Anticommutation bounds for the Γ model on a 13-site fragment of the honeycomb lattice

With Pauli matrices X, Y, Z on 13 sites, H is the sum of
YᵢZⱼ + ZᵢYⱼ on i–j = 2–3, 4–5, 6–7, 8–10, 12–13
XᵢZⱼ + ZᵢXⱼ on i–j = 1–3, 2–5, 4–7, 9–10, 11–12
XᵢYⱼ + YᵢXⱼ on i–j = 5–8, 7–9, 10–11
Bound its lowest eigenvalue E₀.

Bounds, including those on the stars' eigenvalues, are rounded outwards (lower ones down, upper ones up). Percentages come from the printed bounds.

The 26 terms alone give E₀ ≥ −26×1 = −26. If strings P anticommute in pairs, (Σ cP)² = Σ c². Split H into such groups, and add up their minima:
  Y₂Z₃ + Z₁X₃ ≥ −√2
  Z₂Y₃ + X₁Z₃ ≥ −√2
  Y₄Z₅ + Z₂X₅ + Y₅X₈ ≥ −√3
  Z₄Y₅ + X₂Z₅ + X₅Y₈ ≥ −√3
  Y₆Z₇ + Z₄X₇ + Y₇X₉ ≥ −√3
  Z₆Y₇ + X₄Z₇ + X₇Y₉ ≥ −√3
  Y₈Z₁₀ + Z₉X₁₀ + Y₁₀X₁₁ ≥ −√3
  Z₈Y₁₀ + X₉Z₁₀ + X₁₀Y₁₁ ≥ −√3
  Y₁₂Z₁₃ + X₁₁Z₁₂ ≥ −√2
  Z₁₂Y₁₃ + Z₁₁X₁₂ ≥ −√2
So E₀ ≥ −4×√2 − 6×√3 ≥ −16.050.

Or split H into stars, each with half of each of one site's bonds. Their lowest eigenvalues are at least −1 for {1,6,13}, −1.367 for {2,3,4,8,9,11,12} and −1.708 for {5,7,10}, so E₀ ≥ −17.693.

From above, take a stabilizer state with Y₂Z₃ = Z₂Y₃ = Y₄Z₅ = Z₄Y₅ = Y₈Z₁₀ = Z₈Y₁₀ = Y₁₂Z₁₃ = Z₁₂Y₁₃ = X₇Y₉ = Y₇X₉ = −1. The other 16 terms average 0, as each anticommutes with one of these (Y₆Z₇ with X₇Y₉, Z₆Y₇ with X₇Y₉, X₁Z₃ with Z₂Y₃, Z₁X₃ with Y₂Z₃, X₂Z₅ with Y₂Z₃, Z₂X₅ with Y₂Z₃, X₄Z₇ with Y₄Z₅, Z₄X₇ with Y₄Z₅, …). So E₀ ≤ −10×1 = −10.

A Lanczos vector on 8192 states certifies E₀ ≤ −14.83366. Relative to that upper bound, the groups are 8.2% off, the stars 19% and the stabilizer state 33%. A moment bound minimizes ⟨H⟩ requiring only ⟨O†O⟩ ≥ 0, for O in the span of 1 and:
  the 39 single Paulis (702 moments after symmetry, 0.1 s): no gain over −26
  the 26 terms, knowing only which anticommute (Lovász): E₀ ≥ −16.050, 8.2% off
  the terms, with their true products (303 moments): E₀ ≥ −16.050, 8.2% off

Uncertified means of each type of term:
term | Lovász | last relaxation | a ground state
YZ | −0.629 | −0.629 | −0.597
ZY | −0.629 | −0.629 | −0.612
XZ | −0.629 | −0.629 | −0.612
ZX | −0.629 | −0.629 | −0.535
XY | −0.577 | −0.577 | −0.489
YX | −0.577 | −0.577 | −0.529